The size of the ground state of the Pöschl–Teller well, from energies alone

In the continuum in three dimensions, H = −∇² + V(r) (ħ = 1, mass ½), with V(r) = −20 sech²(r). Without its wavefunction, bound the ground state's kinetic energy ⟨T⟩, ⟨r²⟩, ⟨1/r⟩, the probability P of r < 0.5, and the polarizability α, defined by the second-order shift −½αF² under a potential Fz. Each gap is relative to the middle of its interval.

Bounds are rounded outwards (lower ones down, upper ones up), and the least transition energy Δ is rounded down. Gaps and other percentages come from the printed numbers.

Validated node counts give −9.000001 < E < −8.999999 for the ground state, and put the lowest p level above −3.459082. So every dipole transition costs at least Δ = 5.54091. The Thomas–Reiche–Kuhn sum Σ(Eₙ − E)|⟨n|z|0⟩|² = 1 then gives ⟨r²⟩ ≤ 3/Δ ≤ 0.54143 and ⟨T⟩ ≥ 3Δ/4 ≥ 4.1556 (Bertlmann–Martin).

For any f, the ground-state energy E(δ) of H + δf is concave in δ, with slope ⟨f⟩ at 0. So ⟨f⟩ lies between (E(δ) − E)/δ and (E − E(−δ))/δ, which need only lower bounds on E(±δ) and the upper bound on E. A numerical wavefunction was used to choose the size of δ, but any δ gives valid bounds.

For f = T, which changes the mass:
δ | E(δ) above | lower | E(−δ) above | upper | gap
0.1 | −8.5824 | 4.17 | −9.4507 | 4.51 | 7.8%
0.02 | −8.913986 | 4.300 | −9.087332 | 4.367 | 1.5%
0.004 | −8.982693 | 4.326 | −9.017360 | 4.341 | 0.35%

For f = r², H − δf is unbounded below, which gives no upper bound:
δ | E(δ) above | lower
1 | −8.4942 | 0.505
0.2 | −8.894961 | 0.5251
0.04 | −8.978815 | 0.5296

For f = 1/r:
δ | E(δ) above | lower | E(−δ) above | upper | gap
0.2 | −8.60848 | 1.957 | −9.39926 | 1.997 | 2.0%
0.04 | −8.921084 | 1.9728 | −9.079226 | 1.9807 | 0.40%
0.008 | −8.984193 | 1.9757 | −9.015821 | 1.9778 | 0.11%

For P, f is 1 inside r = 0.5 and 0 outside:
δ | E(δ) above | lower | E(−δ) above | upper | gap
2 | −8.3854 | 0.307 | −9.7053 | 0.353 | 14%
0.4 | −8.869991 | 0.3250 | −9.133644 | 0.3342 | 2.8%
0.08 | −8.973709 | 0.3286 | −9.026437 | 0.3305 | 0.58%

From ⟨T⟩ ≤ 4.341, Heisenberg's inequality gives ⟨r²⟩ ≥ 2.25/⟨T⟩ ≥ 0.51831, and its Coulomb version gives ⟨1/r⟩ ≤ √⟨T⟩ ≤ 2.0836. The first is exact for a Gaussian and the second for an exponential. At the uncertified true values, ⟨T⟩ ≈ 4.3333, ⟨r²⟩ ≈ 0.53080 and ⟨1/r⟩ ≈ 1.9768, these two inequalities miss by 2.2% and 5.3%, while the sum rule misses ⟨r²⟩ by 2.0% and ⟨T⟩ by 4.1%.

Altogether 0.5296 ≤ ⟨r²⟩ ≤ 0.54143. Since α = 2Σ|⟨n|z|0⟩|²/(Eₙ − E), Cauchy–Schwarz with the sum rule gives α ≥ ⟨r²⟩²/4.5 ≥ 0.0623 (Kirkwood), and replacing each denominator by Δ gives α ≤ 2⟨r²⟩/(3Δ) ≤ 0.0652.

The same steps for other parameters, each with its own small δ:
- V = −12 sech²(r) has Δ = 3.4568 and 2.592 ≤ ⟨T⟩ ≤ 2.863, so 0.7858 ≤ ⟨r²⟩ ≤ 0.8679, which miss the uncertified 0.82247 by 4.5% and 5.5%. Concavity gives ⟨r²⟩ ≥ 0.8196, so 0.149 ≤ α ≤ 0.168.
- V = −42 sech²(r) has Δ = 9.5955 and 7.196 ≤ ⟨T⟩ ≤ 7.318, so 0.3074 ≤ ⟨r²⟩ ≤ 0.3127, which miss the uncertified 0.31066 by 1.0% and 0.66%. Concavity gives ⟨r²⟩ ≥ 0.3102, so 0.0213 ≤ α ≤ 0.0218.
- V = −110 sech²(r) has Δ = 17.628 and 13.22 ≤ ⟨T⟩ ≤ 13.31, so 0.1690 ≤ ⟨r²⟩ ≤ 0.1702, which miss the uncertified 0.16987 by 0.51% and 0.19%. Concavity gives ⟨r²⟩ ≥ 0.1695, so 0.00638 ≤ α ≤ 0.00644.
- V = −240 sech²(r) has Δ = 27.642 and 20.73 ≤ ⟨T⟩ ≤ 20.8, so 0.1081 ≤ ⟨r²⟩ ≤ 0.1086, which miss the uncertified 0.10845 by 0.32% and 0.14%. Concavity gives ⟨r²⟩ ≥ 0.1083, so 0.00260 ≤ α ≤ 0.00262.